Casimir bounds for Fe₁₄ as a trivalent cage of 4 quadrilaterals, 4 pentagons and 1 hexagon

All 14 sites are Fe³⁺ (s = 5/2). H = Σ J Sᵢ·Sⱼ over 21 bonds (model values, cm⁻¹):
J = 30 on the path 1–2–…–14, 1–6, 1–8, 2–9, 3–14, 4–13, 5–12, 7–11, 10–14
Bound E₀, the lowest of its 7.8×10¹⁰ energies, by splitting H into solvable pieces.

Bounds, including those in the coupled state's steps, are rounded outwards (lower ones down, upper ones up). Gaps, the slack and its shares come from the printed numbers.

If H is a sum of pieces, E₀ is at least the sum of their lowest eigenvalues. S(A) sums the spins on the sites A, so S(A)² = Σ s(s+1) + 2Σ Sᵢ·Sⱼ. Two such spins of sizes a and b, coupled to c (written a ⊗ b → c), have S(A)·S(B) = [c(c+1) − a(a+1) − b(b+1)]/2. Images are under the 4 symmetries generated by (2 6)(3 5)(7 9)(10 11)(12 14) and (1 4)(2 3)(5 6)(7 12)(8 13)(9 14).

Minimizing each bond, E₀ ≥ −21×30×(5/2)×(5/2 + 1) = −5512.5. That would need S₁·S(2,6,8) = −3×8.75 = −26.25, below its minimum −21.25.

A star is a site with some of its neighbours. A linear program shares the couplings among stars:
  15 S₁·S(2,6,8) ≥ −15×(5/2)×(15/2 + 1) = −318.75; likewise S₄·S(3,5,13)
  15 S₂·S(1,3,9) ≥ −15×(5/2)×(15/2 + 1) = −318.75; likewise S₃·S(2,4,14), S₅·S(4,6,12) and S₆·S(1,5,7)
  15 S₇·S(6,8,11) ≥ −15×(5/2)×(15/2 + 1) = −318.75; likewise S₉·S(2,8,10), S₁₂·S(5,11,13) and S₁₄·S(3,10,13)
  15 S₈·S(1,7,9) ≥ −15×(5/2)×(15/2 + 1) = −318.75; likewise S₁₃·S(4,12,14)
  15 S₁₀·S(9,11,14) ≥ −15×(5/2)×(15/2 + 1) = −318.75; likewise S₁₁·S(7,10,12)
Pairs in several pieces get their full J: 2×15 = 30 on 1–2, 1–8, 2–3, 2–9, 7–8, 7–11, 10–11 (and pairs equivalent by symmetry). So E₀ ≥ −2×318.75 − 4×318.75 − 4×318.75 − 2×318.75 − 2×318.75 = −4462.5. Bicliques such as S(1,7)·S(6,8) gain nothing.

Any state's mean energy bounds E₀ from above. A collinear state with 2, 4, 6, 8, 10, 12, 14 down frustrates 7–11, 10–14 and gives −19×187.5 + 2×187.5 = −3187.5. In a coupled state Sᵢ acts as gᵢS(A) (projection theorem), with g = 1 at first. Joining A to B adds the energy K times the product S(A)·S(B), where K = Σ J gᵢgⱼ over the bonds between them:
  Align S(1,7,9) to 15/2: g = 1/3.
  Align S(4,12,14) to 15/2: g = 1/3.
  S₁₀ with S₁₁, 5/2 ⊗ 5/2 → 0: product (0 − 8.75 − 8.75)/2 = −8.75, K = 30, energy −262.5.
  S(1,7,9) with S₈, 15/2 ⊗ 5/2 → 5: product (30 − 63.75 − 8.75)/2 = −21.25, K = 3×30×(1/3) = 30, energy −637.5; g scales by (63.75 − 21.25)/30 = 17/12 and −5/12.
  S(1,7,8,9) with S₅, 5 ⊗ 5/2 → 15/2: product (63.75 − 30 − 8.75)/2 = 12.5, K = 0, energy 0; g scales by (30 + 12.5)/63.75 = 2/3 and 1/3.
  S(4,12,14) with S₁₃, 15/2 ⊗ 5/2 → 5: product (30 − 63.75 − 8.75)/2 = −21.25, K = 3×30×(1/3) = 30, energy −637.5; g scales by (63.75 − 21.25)/30 = 17/12 and −5/12.
  S₂ with S(4,12,13,14), 5/2 ⊗ 5 → 15/2: product (63.75 − 8.75 − 30)/2 = 12.5, K = 0, energy 0; g scales by (8.75 + 12.5)/63.75 = 1/3 and 2/3.
  S(2,4,12,13,14) with S₃, 15/2 ⊗ 5/2 → 5: product (30 − 63.75 − 8.75)/2 = −21.25, K = 30×(1/3) + 2×30×(17/54) = 260/9, energy −5525/9; g scales by (63.75 − 21.25)/30 = 17/12 and −5/12.
  S(2,3,4,12,13,14) with S₆, 5 ⊗ 5/2 → 15/2: product (63.75 − 30 − 8.75)/2 = 12.5, K = 0, energy 0; g scales by (30 + 12.5)/63.75 = 2/3 and 1/3.
  S(1,5,7,8,9) with S(2,3,4,6,12,13,14), 15/2 ⊗ 15/2 → 0: product (0 − 63.75 − 63.75)/2 = −63.75, K = 2×30×(17/54)×(17/54) + 2×30×(17/54)×(1/3) + 2×30×(289/972)×(1/3) + 30×(1/3)×(1/3) = 5230/243, energy < −1372.06.
So E₀ ≤ −262.5 − 2×637.5 − 5525/9 − 1372.06 < −3523.4, with S = 0.

method | certified E₀ | relative gap to −3823.6
21 bonds | ≥ −5512.5 | 44%
+ 56 stars | ≥ −4462.5 | 17%
+ 4 bicliques | ≥ −4462.5 | 17%
+ mixtures of S(A)², S(B)², S(A)·S(B) on pairs, ≤ 6 connected sites, stars or bicliques (0.3 s) | ≥ −4118.9 | 7.7%
SDP, ⟨O†O⟩ ≥ 0 for O linear in the spins (29 moments, <0.1 s) | ≥ −4740.2 | 24%
SDP, O quadratic (1137 moments, 2 s) | ≥ −3859.8 | 0.95%
collinear | ≤ −3187.5 | 17%
coupled | ≤ −3523.4 | 7.9%
matrix-product state (80 multiplets kept, S = 0, 4 s) | ≤ −3823.6 | 0

Uncertified ⟨Sᵢ·Sⱼ⟩, averaged over images, in the matrix-product state (coupled state in brackets): −6.83 (−6.50) on 1–2, −6.95 (−7.08) on 1–8, −6.39 (−7.08) on 2–3, −6.55 (−6.50) on 2–9, −6.21 (−7.08) on 7–8, −3.83 (0.00) on 7–11, −7.10 (−8.75) on 10–11. The last split's slack, −3823.6 + 4462.5 = 638.9, divides among its pieces by how far their means in that state (from unrounded correlations) exceed their minima:
piece | mean | minimum | share with images
15 S₇·S(6,8,11) | −249 | −318.75 | 44%
15 S₁₀·S(9,11,14) | −221 | −318.75 | 31%
15 S₂·S(1,3,9) | −296.5 | −318.75 | 14%
15 S₈·S(1,7,9) | −291 | −318.75 | 9%
15 S₁·S(2,6,8) | −309.2 | −318.75 | 3%
Rounding makes the shares total 101%.